Quantum free energy of a crystal with the square structure at T = 1/8

An infinite planar crystal has lattice vectors (1, 0) and (0, 1), with A of mass 1 at (0, 0). Each pair along a unit vector n has energy ½κ(n·(u − u′))² in its in-plane displacements, with κ = 3 at distance 1 and κ = 2 at distance √2. With ħ and Boltzmann's constant 1, bound W, the excess of the quantum over the classical free energy per mode.

Bounds are rounded outwards (lower ones down, upper ones up), and the gaps between them come from the printed numbers.

W is the mean of g = T ln(sinh y/y), y = 4√x, over the eigenvalues x = ω² of D, the matrix of force constants. As a sum of T ln(1 + x/ν²) over Matsubara frequencies ν, g(x) has derivatives of alternating sign. Since (a − b)² ≤ 2a² + 2b² for each spring, x is at most twice the highest ω² of one atom with the rest clamped, so x ≤ 20.

Each site has four springs of 3 and four springs of 2, so its own block of D has eigenvalues 10, 10 and it adds to tr D² 2×10² + 4×9 + 4×4 = 252.

For k = 0, 1, …, the moments mₖ = ⟨xᵏ⟩ begin 1, 10, 126, 1780, 26974, 428340, 7031184, 118315536. The means of (20 − x)xᵏ begin 10, 74, 740, 8626, 111140, 1535616.

A Gauss, Radau or Lobatto rule replaces the spectrum by a few weighted nodes with the same moments up to order K, fixing none, one or both ends of x's range as nodes. The others are the roots of a polynomial that is orthogonal under the weight which vanishes at those ends. The rule integrates a Hermite interpolant of g, whose remainder has one sign, so rules with a node at 0 give lower bounds and the others upper bounds.
K = 1: Lobatto gives (1/2) g(0) + (1/2) g(20), so W ≥ 0.894.
   Gauss gives g(10), so W ≤ 1.178.
K = 2: Radau gives (13/63) g(0) + (50/63) g(63/5), so W ≥ 1.076.
   Radau gives (50/63) g(37/5) + (13/63) g(20) ≈ 0.77391 + 0.36914, so W ≤ 1.144.
K = 3: Lobatto gives (13/100) g(0) + (37/50) g(10) + (13/100) g(20) ≈ 0 + 0.8712 + 0.2326, so W ≥ 1.103.
   Gauss, from the roots of x² − 20x + 74, gives 0.5000 g(10 − √26) + 0.5000 g(10 + √26) ≈ 0.374 + 0.757, so W ≤ 1.131.
K = 4: Radau, from the roots of 481x² − 11365x + 57581, gives 0.07879 g(0) + 0.5597 g(7.358) + 0.3615 g(16.27) ≈ 0 + 0.5438 + 0.5721, so W ≥ 1.115.
   Radau, from the roots of 481x² − 7875x + 22681, gives 0.3615 g(3.730) + 0.55969 g(12.642) + 0.078793 g(20) ≈ 0.2254 + 0.7608 + 0.1410, so W ≤ 1.128.
K = 5: Lobatto, from the roots of 22681x² − 460280x + 1958931, gives 0.059025 g(0) + 0.45320 g(6.0738) + 0.433931 g(14.2198) + 0.053847 g(20) ≈ 0 + 0.38956 + 0.63337 + 0.09633, so W ≥ 1.1192.
   Gauss, from the roots of 4537x³ − 133770x² + 1074537x − 1966210, gives 0.23241 g(2.5935) + 0.50860 g(9.7466) + 0.25899 g(17.144) ≈ 0.1129 + 0.5893 + 0.4229, so W ≤ 1.1251.
K = 6: Radau, from the roots of 983105x³ − 33552649x² + 340734940x − 972716149, gives 0.0442818 g(0) + 0.333816 g(4.81760) + 0.428716 g(11.5875) + 0.193186 g(17.7242) ≈ 0 + 0.2468 + 0.5526 + 0.3217, so W ≥ 1.1211.
   Radau, from the roots of 1156265x³ − 29525051x² + 199084140x − 285763051, gives 0.16917 g(1.9629) + 0.45687 g(8.1805) + 0.336043 g(15.3915) + 0.037916 g(20) ≈ 0.06740 + 0.47459 + 0.51442 + 0.06783, so W ≤ 1.1243.

Gaps are relative to the last row's midpoint, W ≈ 1.12, and some odd K are skipped.
K | W ≥ | W ≤ | gap/W
6 | 1.1211 | 1.1243 | 0.29%
7 | 1.1220 | 1.1238 | 0.16%
8 | 1.1225 | 1.1236 | 0.098%
10 | 1.12293 | 1.12332 | 0.035%
12 | 1.12307 | 1.12323 | 0.014%
14 | 1.123126 | 1.123189 | 0.0056%
16 | 1.123147 | 1.123174 | 0.0024%
18 | 1.123156 | 1.123168 | 0.0011%
These rules and 18 exact moments took 0.1 s. The Wigner–Kirkwood series begins 10/3 − 112/5 + 182272/567 − 27621376/4725 ≈ −5543, with growing terms. Over a range of T, K = 8 gives:
T | W ≥ | W ≤
1/2 | 0.636487 | 0.636489
1/4 | 0.90545 | 0.90557
1/8 | 1.1225 | 1.1236
1/16 | 1.2732 | 1.2758
1/32 | 1.3696 | 1.3735

The derivatives of √x alternate too, so the K = 18 rules put the zero-point energy per mode at 1.51262 ≤ ⟨ω⟩/2 ≤ 1.51337.